The number of promoted electrons in HPCl⁺ from density matrices under an energy cap

HPCl⁺ lies in the yz plane, with z pointing from P to Cl and H on the +y side. It has P–H = 1.44 Å, P–Cl = 1.96 Å and ∠HPCl = 97°. Ĥ is the Coulomb Hamiltonian of 10 electrons (22 more are frozen) in 8 orbitals: 10a′² 11a′² 12a′² 3a″² 13a′² of Hartree–Fock (RHF) in cc-pVDZ, and the 3 virtual combinations closest to the STO-3G space. Its rounded integrals define a finite-basis problem, not the continuum one. Energies are in mEh, with totals counted from E(RHF) = −800.489 Eh. The Fock levels are 10a′ −1083 (58% on P), 11a′ −846 (46% on Cl), 12a′ −779 (65% on Cl), 3a″ −756 (87% on Cl), 13a′ −682 (46% on Cl), 4a″ −238 (87% on P), 14a′ −12 (65% on P) and 15a′ 123. Percentages are uncertified weights of orbitals on atoms and, below, of vectors in excitations i → a of the RHF determinant (only the largest are listed).

ψ is the lowest of 616 ¹A′ states (in Cs), and A is the number of promoted electrons, the total occupation of the orbitals that RHF leaves empty. Operators are projected on these states. Enclose ⟨A⟩ in ψ by semidefinite programs over the 616 elements of the one- and two-electron density matrices, given the electron number N, the spin S and an upper bound U on the energy. Bounds are rounded outwards. Widths are taken from the printed bounds; other table entries, intermediate steps and diagnostics use unrounded values.

The one-electron matrix of A has the rounded eigenvalues 0 (×5), 1 (×3). Filling the unrounded ones from either end with 5 pairs gives A₋ = 0 ≤ A ≤ A₊ = 6. Every state has ⟨O†O⟩ ≥ 0 for O ~ aa (D), a†a† (Q) and a†a (G), and ⟨O†O + OO†⟩ ≥ 0 for aaa (T1). For O ~ a†a that keep its spin and spatial symmetry, the eigenstate ψ also obeys 16 Brillouin equations ⟨[Ĥ, O]⟩ = 0 (B) and, being the lowest, stability, ⟨[O†, [Ĥ, O]]⟩ ≥ 0 (St). So ⟨A⟩ lies between the extremes of A over all density matrices that pass these tests and have ⟨Ĥ⟩ ≤ U; no gap is needed. With U = −54.45, from full CI, verified dual solutions give these intervals, whose widths are in units of 0.119, the distance from RHF's 0 to the uncertified true 0.119:
conditions | largest block | seconds | energy ≥ | ⟨A⟩ | width
D and occupations ≤ 2 | 24 | 0.62 | −4226 | [A₋, A₊] | 50
DQ | 24 | 0.86 | −207 | [0.00, 2.42] | 20
DQG | 40 | 2.8 | −62.0 | [0.05, 0.30] | 2.1
DQG + B | 40 | 2.9 | −62.0 | [0.05, 0.29] | 2.0
DQG + T1 | 94 | 10 | −57.7 | [0.07, 0.22] | 1.3
DQG + T1 + B | 94 | 11 | −57.7 | [0.07, 0.22] | 1.3

B removes 4.0% of the DQG width. It cannot raise the energy bound, since the relaxed set is closed under orbital rotations. T1 takes the distance from that bound to U from 7.55 to 3.25, for which a square-root law predicts a width of 0.25×√(3.25/7.55) ≈ 0.16; it is 0.15. Keeping occupations between 0 and 2, DQG + B gives [0.05, 0.32] without D, [0.03, 0.73] without Q and [0.01, 2.41] without G.

On states of this N and S, with the squares O†O sorted by O's spin, the DQG certificates read, with rounded multipliers, A − 0.05 ⪰ 0.00444(U − Ĥ) + squares, whose mean in ψ includes 45% from singlet G, 20% from singlet Q and 20% from triplet G; and 0.30 − A ⪰ 0.0118(U − Ĥ) + squares, whose mean in ψ includes 44% from singlet G, 28% from singlet Q and 16% from triplet G. DQG's extreme one-electron density matrices (uncertified) differ most in:
element | of A | at the minimum | in ψ | at the maximum
4a″ | 1 | 0.026 | 0.059 | 0.187
3a″–4a″ | 0 | 0.042 | 0.095 | 0.162
13a′ | 0 | 1.988 | 1.973 | 1.901
3a″ | 0 | 1.987 | 1.967 | 1.920
The minimum has |⟨[Ĥ, O]⟩| = 19 for the rotation of 3a″ into 4a″, and a violated doublet T1 condition, led by a(10a′) a(14a′) a(4a″). The maximum has |⟨[Ĥ, O]⟩| = 27 for the rotation of 3a″ into 4a″, and a violated doublet T1 condition, led by a(11a′) a(11a′) a(15a′).

Looser caps give these intervals, beside the extremes over genuine states under the same cap:
cap U | all ¹A′ states (uncertified) | DQG | DQG + B | DQG + B + St
none | – | [A₋, A₊] | [A₋, 5.85] | [A₋, 4.42]
0 (RHF) | [0.00, 0.59] | [A₋, 0.76] | [A₋, 0.76] | [A₋, 0.76]
−51.1 (CISD) | [0.06, 0.19] | [0.04, 0.33] | [0.04, 0.33] | [0.04, 0.33]
−54.45 (full CI) | [0.1156, 0.1218] | [0.05, 0.30] | [0.05, 0.29] | [0.05, 0.29]

With no cap, B and St leave 74% of DQG's interval, and B alone 98%. Every other configuration has A ≥ 1, so the RHF determinant has a weight of at least 0.78 in ψ.